Raising a lower bound with many small moment matrices: two B–O π bonds and one O–H σ bond of the cation B=[OH+]

The cation BH₂O⁺ (SMILES B=[OH+]). It lies along z. Bond lengths in Å: B–O 1.19; O–H4 0.97. We keep 6 electrons in 6 localized RHF/def2-SVP orbitals, and freeze the other 8. Filled in the mean field: 1 = σ(O–H4), 2 = πx(B–O), 3 = πy(B–O). Empty: 4 = πx*(B–O), 5 = πy*(B–O), 6 = σ*(O–H4).

Let a_p and b_p remove an up and a down electron from orbital p, and E_pq = a_p†a_q + b_p†b_q. Then H = Σ h_pq E_pq + ½ Σ (pq|rs) (E_pq E_rs − δ_qr E_ps) is defined by these rounded integrals, with h_pq = h_qp and (pq|rs) = (qp|rs) = (rs|pq). Any others are set to zero. That can drop small repulsion integrals. With that and the rounding, this H is only a model of the active space. Energies are in millihartree.
h11 = −4551, h22 = −4061, h33 = −4061, h44 = −2384, h55 = −2384, h66 = −2932, h16 = −672, h24 = 624, h35 = 624
(11|11) = 853, (11|22) = 626, (11|33) = 626, (11|44) = 363, (11|55) = 363, (11|66) = 697, (22|22) = 703, (22|33) = 638, (22|44) = 436, (22|55) = 412, (22|66) = 495, (33|33) = 703, (33|44) = 412, (33|55) = 436, (33|66) = 495, (44|44) = 477, (44|55) = 434, (44|66) = 293, (55|55) = 477, (55|66) = 293, (66|66) = 703
(12|12) = 47, (13|13) = 47, (14|14) = 17, (15|15) = 17, (16|16) = 164, (23|23) = 32, (24|24) = 87, (25|25) = 8, (26|26) = 19, (34|34) = 8, (35|35) = 87, (36|36) = 19, (45|45) = 22, (46|46) = 6, (56|56) = 6
(11|16) = 114, (11|24) = −147, (11|35) = −147, (22|16) = 152, (22|24) = −133, (22|35) = −115, (33|16) = 152, (33|24) = −115, (33|35) = −133, (44|16) = 71, (44|24) = 17, (44|35) = 9, (55|16) = 71, (55|24) = 9, (55|35) = 17, (66|16) = −6, (66|24) = −112, (66|35) = −112
(12|14) = −24, (12|26) = 25, (12|46) = −14, (13|15) = −24, (13|36) = 25, (13|56) = −14, (14|26) = −13, (14|46) = 9, (15|36) = −13, (15|56) = 9, (16|24) = −51, (16|35) = −51, (23|25) = −9, (23|34) = −9, (23|45) = 12, (24|35) = 70, (25|34) = 8, (25|45) = 4, (26|46) = −11, (34|45) = 4, (36|56) = −11

E₀ is the lowest energy of this finite-basis H for 6 electrons with total spin 0. ⟨H⟩ is linear in the moments γ_pq = ⟨E_pq⟩ and Γ(pq|rs) = ⟨E_pq E_rs⟩ − δ_qr γ_ps, the spin-free one- and two-electron reduced density matrices (RDMs). As H is real, we can take the state to be real, with γ_pq = γ_qp and Γ(pq|rs) = Γ(rs|pq) = Γ(qp|sr). Minimizing ⟨H⟩ over all values of the moments that meet a chosen set of necessary conditions is a semidefinite program, and gives a lower bound (the variational 2-RDM method, or bootstrap).

Our operators are the excitations E_pq, the triplet excitations M_pq = √6 b_p†a_q, the singlet pairs S_pq = b_q a_p + b_p a_q, the triplet pairs T_pq = √6 a_q a_p, the hole pairs S† and T†, and c_p = √2 a_p and c†. The square roots only clear fractions. Averaging a state over all directions of its spin leaves γ and Γ unchanged, so we always do so, for trial states too. Then γ and Γ determine the averages of our operators' products. Normal ordering gives
⟨E_pq†E_rs⟩ = δ_pr γ_qs + Γ(qp|rs)
⟨M_pq†M_rs⟩ = 3δ_pr γ_qs − Γ(qp|rs) − 2Γ(qs|rp)

The N-representability conditions that we impose are:
- Sum rules, two for the number of electrons and one for the total spin: Σ γ_pp = 6, Σ_r Γ(pq|rr) = 5γ_pq and Σ_r Γ(pr|rq) = −γ_pq.
- Box bounds: 0 ≤ γ_pp ≤ 2, 0 ≤ Γ(pp|qq) ≤ 4, and any other γ is within ±1 and Γ within ±2.
- ⟨A†A⟩ ≥ 0 for each single operator A above.
- The square O†O has ⟨O†O⟩ ≥ 0 for every real combination O of the operators in a chosen basis, so that their moment matrix ⟨A†B⟩ is positive semidefinite. It has a block for each type of operator, and the constant 1 counts as type E. Complete blocks give the P (S, T), Q (S†, T†) and G (E, M) conditions.

This H is small enough to diagonalize, so we do that first. To make a trial state, we take the main kets of the exact lowest state, and optimize and round their amplitudes. This trial state, which we don't normalize, gives an upper bound. In its kets, pq creates the singlet pair a_p†b_q† + a_q†b_p†, and pp creates a_p†b_p†.
ψ = 500|11 22 33⟩ − 36|22 33 66⟩ − 33|11 22 55⟩ − 33|11 33 44⟩ − 23|11 24 35⟩ + 14|11 22 35⟩ + 14|11 24 33⟩ + 7|11 24 55⟩ + 7|11 35 44⟩ + 7|16 22 35⟩ + 7|16 24 33⟩ − 5|12 33 46⟩ − 5|13 22 56⟩ − 4|11 22 66⟩ + 4|11 23 45⟩ − 4|11 33 66⟩ − 3|22 33 44⟩ − 3|22 33 55⟩ − 2|16 22 33⟩ − 2|16 22 55⟩ − 2|16 33 44⟩ + 2|22 55 66⟩ + 2|24 35 66⟩ + 2|33 44 66⟩ − |16 24 35⟩ − |16 24 55⟩
Its energy is U ≈ −15823.931, and its correlation energy, counted from its first ket, is 45. The orbitals hold 1.99, 1.98, 1.98, 0.02, 0.02 and 0.01 electrons. By the gap we mean U minus the lower bound, and by a gain or loss a rise or fall of the lower bound. We also solve with complete blocks beforehand, and use that bound and E₀ to judge our progress and decide when to stop.

We start with these operators in the basis:
Complete blocks: S, S†
The bound is then −18501.

Small matrices are cheaper than large ones, so instead of enlarging that basis we now choose small sets of operators of one type, and require each set's own moment matrix to be positive semidefinite. Sets may overlap. A step can start a new set, extend one, or merge two, and its cost is the number of new entries below the diagonal. At each step we look for moves that would rule out the current minimizer, and shortlist them by cheap estimates that use ψ. We try each candidate by solving again, and keep the one that gains most for its cost. Those that we show or work through are picked afterwards: the best of each sort of move, and a random sample of the others. Choices are made before rounding, and ties or very near ties are broken arbitrarily. Gains, losses and computed bounds follow from the rounded gaps, so a very small gain or loss shows as zero. Moments, matrix entries, weights and other diagnostics are each rounded from unrounded values, so they can disagree in the last digits, or show as zero when small. Numbers are computed in floating point unless they are called proved. Proved bounds are rounded outwards, and the windows between them come from the printed numbers, as do percentages. By the minimizer we mean the optimal moments, taken near their analytic centre if they aren't unique.

Steps 1 to 18, showing only what we keep:
step | gap | choice | cost | gain
1 | 2677 | start {T25, T45} | 1 | 444
2 | 2233 | start {T34, T45} | 1 | 442
3 | 1791 | start {T14, T46} | 1 | 258
4 | 1533 | start {T15, T56} | 1 | 259
5 | 1274 | merge {T25, T45} and {T34, T45} | 1 | 232
6 | 1042 | start {T23, T45} | 1 | 196
7 | 846 | start {T14†, T26†} | 1 | 146
8 | 700 | start {T15†, T36†} | 1 | 147
9 | 553 | start {E16, E42} | 1 | 130
10 | 423 | start {E16, E53} | 1 | 124
11 | 298.6 | start {E12, E14} | 1 | 60.6
12 | 238.0 | start {E13, E15} | 1 | 61.2
13 | 176.8 | start {E26, E46} | 1 | 16.1
14 | 160.7 | merge {E16, E42} and {E16, E53} | 1 | 17.9
15 | 142.8 | start {T24, T35} | 1 | 16.0
16 | 126.8 | start {E36, E56} | 1 | 16.0
17 | 110.8 | add E24 to {E16, E42, E53} | 3 | 29.0
18 | 81.8 | start {T16, T35} | 1 | 4.0

The dual solution is a certificate: it writes ⟨H⟩ as the bound plus nonnegative terms, such as weighted squares. A term's slack is its value in ψ, so the slacks add up to the gap and show where the bound, or ψ, falls short. In a tight certificate, an operator's square can therefore have a large weight only if the operator nearly annihilates ψ. A certificate's split into squares isn't unique, so squares that we quote in different places can come from different splits.

Step 19. The gap is 77.8. We try 18 candidates, and show 7.
Slack in each block or other part of the certificate, leaving out any that rounds to zero: box bounds 4, single operators 1, E 24, S 11, S† 23, T 11, T† 4.
Terms with most slack, taking at most one from each block: the square of E16 − 0.79 E24 − 0.32 E53 − 0.24 E42 with weight 141 has 22; the square of S11† + 0.38 S33† − 0.18 S16† + 0.18 S66† + … with weight 96 has 6.
The minimizer has Γ(14|62) = −2 (0.00 in ψ; coefficient −26 in ⟨H⟩, counting every term with this moment), γ22 = 1.89, γ66 = 0.05, Γ(11|22) = 3.72, Γ(12|21) = −1.84, Γ(12|64) = 2.00, Γ(44|66) = 0.07 and Γ(46|64) = −0.03. For O = M12 − M46,
⟨O†O⟩ = [3γ22 − 2Γ(11|22) − Γ(12|21)] + [3γ66 − 2Γ(44|66) − Γ(46|64)] + 2[Γ(12|64) + 2Γ(14|62)] = 0.07 + 0.04 − 4.00 = −3.89, against 0.08 in ψ.
candidate | a violated O | ⟨O†O⟩ | in ψ | cost | gain
merge {T24, T35} and {T16, T35} | T16 − T24 | −8.0 | <0.01 | 1 | 4.0
add E46 to {E12, E14} | E12 − E46 | −3.9 | 0.03 | 2 | 4.0
add E12 to {E26, E46} | E12 − E46 | −3.9 | 0.03 | 2 | 4.0
add the constant to {E16, E24, E42, E53} | E24 + 0.3 E53 + 0.2 E42 − 0.4 | −0.17 | 0.24 | 4 | 12.5
add E35 to {E16, E24, E42, E53} | E35 − 0.7 E16 + 0.4 E42 | −0.25 | 0.19 | 4 | 22.4
start {M12, M46} | M12 − M46 | −3.9 | 0.08 | 1 | 3.9
start {T16, T24} | T16 − T24 | −8.0 | <0.01 | 1 | 4.0
We add E35 to {E16, E24, E42, E53}.

Step 20. The gap is 55.4. We try 18 candidates, and show 7.
Slack by part: box bounds 4, single operators 1, E 21, S 10, S† 12, T 5, T† 2.
candidate | a violated O | ⟨O†O⟩ | in ψ | cost | gain
merge {T24, T35} and {T16, T35} | T16 − T24 | −8.0 | <0.01 | 1 | 4.0
add the constant to {E16, E24, E35, E42, E53} | E24 + E35 + 0.4 E42 + 0.4 E53 − 0.6 | −0.45 | 0.50 | 5 | 14.8
add E61 to {E16, E24, E35, E42, E53} | E16 − 0.7 E24 − 0.2 E42 − 0.2 E53 + 0.2 E61 | −0.079 | 0.077 | 5 | 12.2
start {E12, E46} | E12 − E46 | −3.9 | 0.03 | 1 | 3.9
start {E14, E26} | E14 + E26 | −4.0 | <0.01 | 1 | 4.0
start {M14, M26} | M14 + M26 | −3.8 | <0.01 | 1 | 3.9
start {T16, T24} | T16 − T24 | −8.0 | <0.01 | 1 | 4.0
We merge {T24, T35} and {T16, T35}.

Step 21. The gap is 51.4. We try 20 candidates, and show 8.
candidate | a violated O | ⟨O†O⟩ | in ψ | cost | gain
add E11 to {E16, E24, E35, E42, E53} | E24 + E35 + 0.4 E42 + 0.4 E53 − 0.3 E11 | −0.50 | 0.49 | 5 | 15.8
add E44 to {E16, E24, E35, E42, E53} | E16 − 0.6 E44 − 0.1 E53 | −0.021 | 0.027 | 5 | 6.0
add E61 to {E16, E24, E35, E42, E53} | E16 − 0.7 E24 − 0.2 E42 − 0.2 E53 + 0.2 E61 | −0.079 | 0.077 | 5 | 12.2
start {E22, E24, E53} | E24 + 0.3 E53 − 0.2 E22 | −0.086 | 0.21 | 3 | 4.2
start {E22, E35, E42} | E35 − 0.2 E22 + 0.2 E42 | −0.068 | 0.16 | 3 | 3.5
start {M11, M16} | M11 − 0.3 M16 | −0.014 | 0.013 | 1 | 0.6
start {M16, M42, M61} | M16 − 0.15 M61 + 0.05 M42 | −0.023 | 0.047 | 3 | 1.2
start {M33, M55} | M33 + M55 | −0.022 | 0.0038 | 1 | 0.1
We add E11 to {E16, E24, E35, E42, E53}.

Step 22. The gap is 35.6. We try 22 candidates, and show 7.
Slack by part: single operators 1.1, E 15.6, S 6.9, S† 4.8, T 5.6, T† 1.6.
Terms with most slack: the square of E16 − 0.62 E24 − 0.62 E35 − 0.26 E42 + … with weight 156 has 15.
The off-diagonal moments that lower the minimizer's energy most, relative to ψ, are Γ(24|35) = −0.35 (−0.19 in ψ; coefficient 140 in ⟨H⟩), Γ(16|33) = −0.08 (−0.01 in ψ; coefficient 304 in ⟨H⟩) and Γ(16|22) = −0.08 (−0.01 in ψ; coefficient 304 in ⟨H⟩).
The minimizer has Γ(16|55) = 0.04 (0.00 in ψ; coefficient 142 in ⟨H⟩) and Γ(16|24) = 0.19 (0.07 in ψ; coefficient −102 in ⟨H⟩). For A = E16, B = E55 and C = E42,
⟨A†A⟩ = γ66 + Γ(16|61) = 0.0350
⟨A†B⟩ = Γ(16|55) = 0.0399, ⟨B†B⟩ = γ55 + Γ(55|55) = 0.079
⟨A†C⟩ = Γ(16|24) = 0.186, ⟨B†C⟩ = Γ(24|55) = −0.047, ⟨C†C⟩ = γ22 + Γ(24|42) = 1.98
So O = A − 0.5B − 0.1C has ⟨O†O⟩ = −0.0073, against 0.025 in ψ.
candidate | a violated O | ⟨O†O⟩ | in ψ | cost | gain
merge {T25, T34, T45} and {T23, T45} | T45 + 0.4 T25 + 0.1 T23 | −0.025 | 0.026 | 2 | 2.9
add E55 to {E11, E16, E24, E35, E42, E53} | E16 − 0.9 E24 − 0.8 E55 − 0.2 E42 − 0.2 E53 | −0.070 | 0.070 | 6 | 7.7
add E61 to {E11, E16, E24, E35, E42, E53} | E16 − 0.1 E42 − 0.1 E53 + 0.1 E61 | −0.029 | 0.019 | 6 | 12.2
start {E16, E53, E61} | E16 − 0.1 E53 + 0.1 E61 | −0.013 | 0.013 | 3 | 1.5
start {E16, E55, E61} | E16 − 0.5 E55 + 0.1 E61 | −0.021 | 0.012 | 3 | 1.2
start {E25, E34, E45} | E25 + 0.9 E34 − 0.7 E45 | −0.077 | 0.0083 | 3 | 0.5
start {M33, M55} | M33 + M55 | −0.026 | 0.0038 | 1 | 0.0
We add E61 to {E11, E16, E24, E35, E42, E53}.

Step 23. The gap is 23.42. We try 22 candidates, and show 6.
candidate | a violated O | ⟨O†O⟩ | in ψ | cost | gain
merge {T25, T34, T45} and {T23, T45} | T45 + 0.4 T25 + 0.1 T23 | −0.031 | 0.026 | 2 | 3.83
add T23 to {T25, T34, T45} | T45 + 0.4 T25 + 0.1 T23 | −0.031 | 0.026 | 3 | 3.83
add T25 to {T23, T45} | T45 + 0.4 T25 + 0.1 T23 | −0.031 | 0.026 | 2 | 2.77
start {E23, E45} | E45 + 0.8 E23 | −0.020 | 0.0010 | 1 | 0.46
start {E34, E54} | E34 − 0.6 E54 | −0.032 | 0.0039 | 1 | 0.28
start {M22, M44} | M22 + M44 | −0.055 | 0.0038 | 1 | 0.22
We merge {T25, T34, T45} and {T23, T45}.

Step 24. The gap is 19.59. We try 19 candidates, and show 8.
Slack by part: single operators 0.5, E 6.7, S 3.0, S† 5.1, T 3.5, T† 0.8.
Terms with most slack: the square of E24 + E35 − 0.89 E16 + 0.28 E42 + … with weight 88 has 6; the square of S13† − 0.44 S15† + 0.34 S36† − 0.09 S56† with weight 127 has 1.7.
The minimizer has Γ(23|52) = −0.12 (−0.05 in ψ; coefficient −18 in ⟨H⟩). For A = E25, B = E34 and C = E23,
⟨A†A⟩ = γ55 + Γ(25|52) = 0.009
⟨A†B⟩ = Γ(25|43) = −0.017, ⟨B†B⟩ = γ44 + Γ(34|43) = 0.01
⟨A†C⟩ = γ35 + Γ(23|52) = −0.032, ⟨B†C⟩ = Γ(23|43) = −0.010, ⟨C†C⟩ = γ33 + Γ(23|32) = 0.05
So O = A + 0.7B + 0.6C has ⟨O†O⟩ = −0.039, against 0.0057 in ψ.
candidate | a violated O | ⟨O†O⟩ | in ψ | cost | gain
add E44 to {E11, E16, E24, E35, E42, E53, E61} | E16 − 0.6 E44 − 0.3 E35 − 0.1 E53 + 0.1 E61 | −0.031 | 0.016 | 7 | 6.74
add T12 to {T14, T46} | T46 + 0.6 T14 − 0.04 T12 | −0.0079 | 0.030 | 2 | 0.24
add T13 to {T15, T56} | T56 + 0.6 T15 − 0.04 T13 | −0.0079 | 0.030 | 2 | 0.24
start {E16, E44, E61} | E16 − 0.5 E44 + 0.1 E61 | −0.018 | 0.012 | 3 | 0.47
start {E23, E25} | E25 + 0.5 E23 | −0.011 | 0.0029 | 1 | 0.01
start {E23, E25, E34} | E25 + 0.7 E34 + 0.6 E23 | −0.039 | 0.0057 | 3 | 0.10
start {M25, M32, M34} | M34 − 0.8 M25 + 0.7 M32 | −0.081 | 0.030 | 3 | 0.09
start {T23†, T34†, T45†} | T23† + 0.5 T34† + 0.04 T45† | −0.038 | 0.0043 | 3 | 0.05
We add E44 to {E11, E16, E24, E35, E42, E53, E61}.

Step 25. The gap is 12.85. We try 22 candidates, and show 6.
Slack by part: single operators 0.7, E 2.8, S 3.8, S† 3.3, T 1.9, T† 0.4.
Terms with most slack: the square of E24 − 0.85 E16 + 0.8 E35 + 0.67 E44 + … with weight 137 has 2.2; the square of T56 + 0.67 T15 with weight 48 has 1.2.
The minimizer has Γ(34|45) = 0.014 (0.006 in ψ; coefficient 8 in ⟨H⟩), Γ(34|43) = −0.027 (−0.019 in ψ; coefficient 8 in ⟨H⟩), γ44 = 0.027 and Γ(45|54) = −0.009. For O = E34 − 0.6 E54,
⟨O†O⟩ = [γ44 + Γ(34|43)] + 0.36[γ44 + Γ(45|54)] − 1.2Γ(34|45) = 0.0000 + 0.0065 − 0.0168 = −0.0103, against 0.0039 in ψ.
candidate | a violated O | ⟨O†O⟩ | in ψ | cost | gain
add E55 to {E11, E16, E24, E35, E42, E44, E53, E61} | E16 − 0.5 E55 + 0.1 E61 | −0.019 | 0.012 | 8 | 4.31
add T36 to {T15, T56} | T15 + T56 − 0.8 T36 | −0.031 | 0.035 | 2 | 0.34
start {E14, E62} | E14 − 0.04 E62 | −0.0037 | 0.0040 | 1 | 0.09
start {E34, E54} | E34 − 0.6 E54 | −0.010 | 0.0039 | 1 | 0.47
start {M24, M42} | M24 − 0.1 M42 | −0.0082 | 0.012 | 1 | 0.09
start {T23†, T25†, T34†} | T23† + 0.9 T34† + 0.8 T25† | −0.053 | 0.015 | 3 | 0.17
We add E55 to {E11, E16, E24, E35, E42, E44, E53, E61}.

Step 26. The gap is 8.54. We try 21 candidates, and show 7.
Slack by part: single operators 0.8, E 0.9, S 2.8, S† 3.0, T 0.3, T† 0.7.
candidate | a violated O | ⟨O†O⟩ | in ψ | cost | gain
add E41 to {E26, E46} | E26 − 0.05 E41 | −0.0043 | 0.0060 | 2 | 0.25
start {E14, E26, E41} | E26 − 0.6 E14 − 0.06 E41 | −0.011 | 0.0074 | 3 | 0.27
start {E15, E36, E51} | E36 − 0.6 E15 − 0.06 E51 | −0.011 | 0.0075 | 3 | 0.27
start {E25, E43} | E25 − 0.04 E43 | −0.0027 | 0.00093 | 1 | 0.12
start {M22, M44} | M22 + M44 | −0.022 | 0.0038 | 1 | 0.21
start {M22, M66} | M66 − 0.4 M22 | −0.0091 | 0.016 | 1 | 0.26
start {M33, M55} | M33 + M55 | −0.022 | 0.0038 | 1 | 0.21
We start {M22, M66}.

Step 27. The gap is 8.28. We try 23 candidates, and show 4.
Terms with most slack: the square of S12† − 0.45 S14† + 0.18 S26† − 0.09 S46† with weight 100 has 1.0; the square of M66 − 0.41 M22 with weight 40 has 0.6.
The minimizer has Γ(66|66) = 0.016 (0.010 in ψ) and Γ(36|63) = −0.019 (−0.014 in ψ; coefficient 19 in ⟨H⟩). For A = M66, B = M33 and C = M22,
⟨A†A⟩ = 3γ66 − 3Γ(66|66) = 0.007
⟨A†B⟩ = −Γ(33|66) − 2Γ(36|63) = 0.018, ⟨B†B⟩ = 3γ33 − 3Γ(33|33) = 0.037
⟨A†C⟩ = −Γ(22|66) − 2Γ(26|62) = 0.016, ⟨B†C⟩ = −Γ(22|33) − 2Γ(23|32) = −0.009, ⟨C†C⟩ = 3γ22 − 3Γ(22|22) = 0.04
So O = A − 0.5B − 0.4C has ⟨O†O⟩ = −0.012, against 0.022 in ψ.
candidate | a violated O | ⟨O†O⟩ | in ψ | cost | gain
add M33 to {M22, M66} | M66 − 0.5 M33 − 0.4 M22 | −0.012 | 0.022 | 2 | 0.54
add M55 to {M22, M66} | M66 − 0.5 M22 + 0.5 M55 | −0.013 | 0.024 | 2 | 0.32
start {E25, E43} | E25 − 0.04 E43 | −0.0027 | 0.00093 | 1 | 0.12
start {E36, E51} | E36 − 0.05 E51 | −0.0052 | 0.0060 | 1 | 0.21
We add M33 to {M22, M66}.

Step 28. The gap is 7.74. We try 21 candidates, and show 5.
Off the diagonal, the energy is lowered most by Γ(11|24) = 0.103 (0.081 in ψ; coefficient −294 in ⟨H⟩), Γ(11|35) = 0.103 (0.081 in ψ; coefficient −294 in ⟨H⟩) and Γ(16|33) = −0.021 (−0.007 in ψ; coefficient 304 in ⟨H⟩).
candidate | a violated O | ⟨O†O⟩ | in ψ | cost | gain
add E41 to {E26, E46} | E26 − 0.06 E41 | −0.0044 | 0.0083 | 2 | 0.14
add M44 to {M22, M33, M66} | M22 + M44 | −0.012 | 0.0038 | 3 | 0.18
add M55 to {M22, M33, M66} | M33 + M55 | −0.012 | 0.0038 | 3 | 0.18
start {E23, E45} | E45 + 0.9 E23 | −0.0048 | 0.00047 | 1 | 0.24
start {E25, E34, E45} | E25 + 0.9 E34 − 0.3 E45 | −0.020 | 0.0049 | 3 | 0.12
We start {E23, E45}.

Step 29. The gap is 7.50. We try 23 candidates, and show 5.
candidate | a violated O | ⟨O†O⟩ | in ψ | cost | gain
add E51 to {E36, E56} | E36 − 0.05 E51 | −0.0030 | 0.0060 | 2 | 0.10
start {E14, E62} | E14 − 0.05 E62 | −0.0029 | 0.0059 | 1 | 0.02
start {E26, E41} | E26 − 0.05 E41 | −0.0029 | 0.0060 | 1 | 0.02
start {M16, M53, M61} | M16 − 0.08 M61 + 0.05 M53 | −0.0067 | 0.011 | 3 | 0.11
start {M35, M53, M61} | M35 − 0.07 M53 + 0.05 M61 | −0.010 | 0.013 | 3 | 0.17
We start {M35, M53, M61}.

Step 30, showing only what we keep:
step | gap | choice | cost | gain
30 | 7.33 | start {M24, M42, M61} | 3 | 0.27

We stop here to keep the program small. We end with 15 sets and 63 entries, for which the bound is −15830.99 and the gap is 7.06:
set | loss if removed
E12, E14 | 0.63
E13, E15 | 0.63
E26, E46 | 1.80
E36, E56 | 1.80
E11, E16, E24, E35, E42, E44, E53, E55, E61 | 337
E23, E45 | 0.00
M22, M33, M66 | 0.62
M35, M53, M61 | 0.27
M24, M42, M61 | 0.27
T14, T46 | 0.00
T15, T56 | 0.00
T16, T24, T35 | 23.9
T23, T25, T34, T45 | 1.20
T14†, T26† | 0.13
T15†, T36† | 0.13
Merging all the sets of each type would take 260 entries and leave a gap of 5.99.

Completing every block, which gives all of P, Q and G, would leave a gap of 2.072. Adding the T1 and T2 conditions as well, ⟨O†O + OO†⟩ ≥ 0 for every cubic O, would leave 0.364.

The sum-of-squares certificate for the conditions that we chose, rounded to rational numbers and verified in exact arithmetic, proves E₀ ≥ −15831.00. These are some of its main squares:
weight | operator | slack
399 | E16 − 0.14 E44 − 0.14 E55 − 0.12 E24 + … | 0.3
198 | E35 + 0.38 E24 + 0.34 E44 + 0.27 E55 + … | 0.3
192 | S66 − 0.38 S16 + 0.08 S11 + … | 0.2
169 | E24 + 0.28 E55 + 0.16 E44 + 0.1 E53 + … | 0.1
100 | S11† − 0.12 S24† − 0.12 S35† − 0.12 S16† + … | 0.4
43 | M35 − 0.07 M53 + 0.04 M61 | 0.4
Since E16 puts an electron into the nearly full σ(O–H4), it nearly annihilates ψ, and its square averages to only 0.016 there.
Since E35 takes an electron from the nearly empty πy*(B–O), it nearly annihilates ψ, and its square averages to only 0.035 there.
To see why S66 and S11 go together, note that S66|22 33 66⟩ = S11|11 22 33⟩. These kets have amplitudes −36 and 500 in ψ, so they cancel in S66 + 0.072 S11. Its square averages to 0.00059 in ψ, against 0.021 for S66 alone.

With the trial state, we have proved −15831.00 ≤ E₀ ≤ −15823.93, a window of 7.07, or 16% of ψ's correlation energy. Our earlier diagonalization gave E₀ ≈ −15824.21, so the lower bound is off by 6.79 and the upper by 0.28.